Grand potential of free fermions on the rutile net with two types of bond at T = 1

The infinite rutile net has sites A to F in each cell (r₁,r₂,r₃). With a bare letter meaning cell 0, the bonds of type 1 are the translates of A–B(1,0,0), A–C(0,−1,0), A–D, A–D(0,0,−1), A–E, A–E(0,0,−1), B–F, B–F(0,0,−1), C–F and C–F(0,0,−1); those of type 2 are the translates of D–F(1,−1,0) and E–F. Spinless fermions hop with the one-particle matrix h, whose elements are −2 on type 1 and −1 on type 2, at zero chemical potential. With Boltzmann's constant 1, bound W = −T ln 2 − Ω, where Ω is the grand potential per site.

Bounds are rounded outwards (lower ones down, upper ones up), and the gaps between them come from the printed numbers.

Over h's eigenvalues ε, Ω = ⟨ε⟩/2 − T⟨ln 2cosh(ε/2T)⟩. So W is the mean of g(x) = ln cosh((1/2)√x) over the spectrum of x = h². As a sum of T ln(1 + x/ν²) over Matsubara frequencies ν, g has derivatives of alternating sign. The absolute entries of h map the site weights (6, 4, 4, 4, 4, 5) to (48, 32, 32, 29, 29, 40), at most 8 times as much, so x ≤ 64.

Summing the squares in a row of hᵏ gives the diagonal of h²ᵏ.
At A, h²: 6×2² = 24; h⁴: 24² + 2×8² + 4×4² + 4×2² = 784; h⁶: 4×66² + 2×64² + 4×24² + 6×16² + 8×8² + 16×4² + 4×2² = 30240.
At B and C, h²: 3×2² = 12; h⁴: 12² + 8² + 9×4² + 4×2² = 368; h⁶: 64² + 2×60² + 2×24² + 3×16² + 6×8² + 8×4² = 13728.
At D and E, h²: 2×2² + 1² = 9; h⁴: 9² + 8² + 8×4² + 4×2² + 1² = 290; h⁶: 2×66² + 26² + 4×16² + 2×12² + 5×8² + 6×4² + 2×2² = 11124.
At F, h²: 4×2² + 2×1² = 18; h⁴: 18² + 2×8² + 4×4² + 4×2² = 532; h⁶: 4×60² + 2×26² + 8×16² + 4×12² + 14×8² + 12×4² = 19464.

For k = 0, 1, …, the moments mₖ = ⟨xᵏ⟩ begin 1, 14, 1316/3, 16568, 695600, 31240544, 4410235712/3, 71598364544. The means of (64 − x)xᵏ begin 50, 1372/3, 34520/3, 364752, 13277856, 1587948736/3.

A Gauss, Radau or Lobatto rule replaces the spectrum by a few weighted nodes with the same moments up to order K, fixing none, one or both ends of x's range as nodes. The others are the roots of a polynomial that is orthogonal under the weight which vanishes at those ends. The rule integrates a Hermite interpolant of g, whose remainder has one sign, so rules with a node at 0 give lower bounds and the others upper bounds.
K = 1: Lobatto gives (25/32) g(0) + (7/32) g(64), so W ≥ 0.723.
   Gauss gives g(14), so W ≤ 1.202.
K = 2: Radau gives (26/47) g(0) + (21/47) g(94/3), so W ≥ 0.942.
   Radau gives 0.9115 g(686/75) + (182/2057) g(64) ≈ 0.790 + 0.293, so W ≤ 1.083.
K = 3: Lobatto gives 0.4972 g(0) + 0.4680 g(8630/343) + 0.03477 g(64) ≈ 0 + 0.852 + 0.115, so W ≥ 0.967.
   Gauss, from the roots of 273x² − 11730x + 44464, gives 0.71651 g(4.2015) + 0.28349 g(38.766) ≈ 0.3245 + 0.6866, so W ≤ 1.012.
K = 4: Radau, from the roots of 2779x² − 173712x + 2154228, gives 0.4370 g(0) + 0.40818 g(17.05) + 0.15485 g(45.46) ≈ 0 + 0.566 + 0.415, so W ≥ 0.981.
   Radau, from the roots of 25747x² − 912320x + 2419444, gives 0.6455 g(2.887) + 0.3355 g(32.55) + 0.01902 g(64) ≈ 0.209 + 0.726 + 0.063, so W ≤ 0.998.
K = 5: Lobatto, from the roots of 604861x² − 32964723x + 346989402, gives 0.4158 g(0) + 0.374330 g(14.2542) + 0.200730 g(40.2454) + 0.009152 g(64) ≈ 0 + 0.45566 + 0.49793 + 0.03027, so W ≥ 0.9838.
   Gauss, from the roots of 352993x³ − 25920939x² + 439304226x − 627995280, gives 0.55255 g(1.5723) + 0.34037 g(23.304) + 0.107079 g(48.5560) ≈ 0.10215 + 0.58834 + 0.29895, so W ≤ 0.9895.

Gaps are relative to the last row's midpoint, W ≈ 0.986, and some odd K are skipped.
K | W ≥ | W ≤ | gap/W
6 | 0.9853 | 0.9877 | 0.24%
7 | 0.98573 | 0.98656 | 0.084%
8 | 0.98595 | 0.98630 | 0.035%
10 | 0.986051 | 0.986107 | 0.0057%
12 | 0.9860676 | 0.9860771 | 0.00096%
14 | 0.9860702 | 0.9860719 | 0.00017%
These rules and 14 exact moments took 0.7 s. The high-temperature series begins 7/4 − 329/144 + 2071/360 − 147815/8064 ≈ −13.11, with growing terms. At K = 8, knowing only x ≤ 128 gives W ≤ 0.98644, and having no ceiling W ≤ 0.98656, which multiply the gap by 1.4 and 1.7.

Now reverse the hopping's sign on the A–B(1,0,0) bonds.
At A, h²: 6×2² = 24; h⁴: 24² + 2×8² + 4×4² + 4×2² = 784; h⁶: 4×66² + 2×64² + 4×24² + 6×16² + 8×8² + 16×4² + 4×2² = 30240.
At B and C, h²: 3×2² = 12; h⁴: 12² + 8² + 9×4² + 4×2² = 368; h⁶: 64² + 2×60² + 2×24² + 3×16² + 6×8² + 8×4² = 13728.
At D and E, h²: 2×2² + 1² = 9; h⁴: 9² + 8² + 8×4² + 4×2² + 1² = 290; h⁶: 2×66² + 26² + 4×16² + 2×12² + 5×8² + 6×4² + 2×2² = 11124.
At F, h²: 4×2² + 2×1² = 18; h⁴: 18² + 2×8² + 4×4² + 4×2² = 532; h⁶: 4×60² + 2×26² + 8×16² + 4×12² + 14×8² + 12×4² = 19464.
The moments become 1, 14, 1316/3, 16568, 691504, 91776032/3, …, first differing at m₄. With the same K for both models, it takes K = 8 to prove that this lowers Ω, by W ≥ 0.98666 against the old bound, W ≤ 0.98630.